A moment hierarchy for spins 1 on a 14-site fragment of the honeycomb lattice

All 14 sites have spin s = 1. H = Σ J Sᵢ·Sⱼ over 13 bonds:
J = 1 on 1–3, 2–6, 3–4, 4–7, 5–6, 5–8, 7–8, 7–10, 8–11, 9–10, 9–13, 11–12, 12–14
It has 4,782,969 states and 8 site symmetries. Enclose its ground-state energy E₀.

Bounds are rounded outwards (lower ones down, upper ones up). Gaps and percentages come from the printed bounds.

Luttinger–Tisza. As a matrix, J + diag(μ) ⪰ 0 for μ = 1 on {1,2,13,14}, 2 on {3,4,5,6,9,10,11,12} and 3 on {7,8}. Then H + ½Σ μSᵢ² is a sum of squares, and E₀ ≥ −½Σ μ s(s+1) = −½(4×1×2 + 8×2×2 + 2×3×2) ≥ −26.000. With s² instead, unentangled states have ⟨H⟩ ≥ −13.000.

Or split H into solvable pieces and their symmetry images, and add up the minima. S(A) sums the spins on the sites A:
  0.5 S₇·S(4,8,10) ≥ −0.5×1×(3 + 1) = −2; likewise S₈·S(5,7,11)
  S₃·S(1,4) ≥ −1×(2 + 1) = −3; likewise S₆·S(2,5), S₉·S(10,13) and S₁₂·S(11,14)
  0.5 S₇·S(4,10) ≥ −0.5×1×(2 + 1) = −1.5; likewise S₈·S(5,11)
Pairs in several pieces get their full J: 2×0.5 = 1 on 4–7, 7–8 (and pairs equivalent by symmetry). So E₀ ≥ −2×2 − 4×3 − 2×1.5 = −19. Luttinger–Tisza's optimum would make 0.5 S₇·S(4,8,10) ≈ −3.0, below its minimum.

Matrix-product states of spin 0 keeping 10, 30 and 60 multiplets (0.5 s) certify E₀ ≤ −18.027, −18.028 and −18.028. From below, minimize ⟨H⟩ over moments that obey ⟨O†O⟩ ≥ 0 for O in a growing span of operators, and two commutator conditions that any ground state meets. Quadratics are Sᵢ·Sⱼ, Sᵢ×Sⱼ and the symmetric traceless tensors SᵢᵃSⱼᵇ (also with i = j). Gaps are relative to the best trial energy, −18.028:
  the identity and the 14 spins, which is Luttinger–Tisza with the best μ (22 moments, <0.1 s): E₀ ≥ −26.000, gap 44%
  + quadratics on the 13 bonds (120 moments, <0.1 s): E₀ ≥ −18.634, gap 3.4%
  + quadratics on 27 pairs within distance 2 (255 moments, 0.1 s): E₀ ≥ −18.301, gap 1.5%
  + quadratics on all 91 pairs (704 moments, 1 s): E₀ ≥ −18.176, gap 0.82%
  + ⟨[H, Sᵢ·Sⱼ×Sₖ]⟩ = 0 (704 moments, 0.7 s): E₀ ≥ −18.154, gap 0.70%
  + ⟨[O†, [H, O]]⟩ ≥ 0 (704 moments, 2 s): E₀ ≥ −18.129, gap 0.56%
  + Sᵢ(Sⱼ·Sₖ) and Sᵢ·Sⱼ×Sₖ on connected sites (1053 moments, 2 s): E₀ ≥ −18.054, gap 0.14%
So −1.2896 ≤ E₀/14 ≤ −1.2877. Entanglement gains at least −13 + 18.028 = 5.028, and the enclosure's width, 0.026, is 0.52% of that.

The quadratics gain 7.824 in reaching −18.176. That bound falls to −18.589 (5% of the gain lost) without Sᵢ·Sⱼ, falls to −21.024 (36% of the gain lost) without Sᵢ×Sⱼ and falls to −18.190 (under 1% of the gain lost) without the tensors.

Uncertified mean ⟨Sᵢ·Sⱼ⟩ in the last relaxation (trial state in brackets), for 41 of the 91 pairs:
  distance 1: −1.623 (−1.625) on 4 pairs like 1–3, −1.308 (−1.303) on 4 pairs like 3–4, −1.316 (−1.310) on 4 pairs like 4–7, −1.070 (−1.076) on 7–8
  distance 2: 0.926 (0.928) on 4 pairs like 1–4, 0.727 (0.727) on 4 pairs like 3–7, 0.787 (0.789) on 4 pairs like 4–8
  distance 3: −0.772 (−0.780) on 4 pairs like 1–7
  distance 4: 0.673 (0.679) on 4 pairs like 1–8
  distance 5: −0.748 (−0.757) on 8 pairs like 1–5
The pieces' gap of 5.4% arises as the trial state's unrounded correlations give 0.5 S₇·S(4,8,10) ≈ −1.85 against −2, S₃·S(1,4) ≈ −2.93 against −3 and 0.5 S₇·S(4,10) ≈ −1.31 against −1.5.

With ⟨H⟩ at most the trial energy, quadratics and commutators certify that in any ground state ⟨Sᵢ·Sⱼ⟩ on 7–8 is in [−1.216, −0.828], out of [−2, 1]. Likewise S(S+1) ≤ 3.5, so the total spin is at most 1. As no loop is frustrated, Lieb–Mattis does better, and gives exactly 0.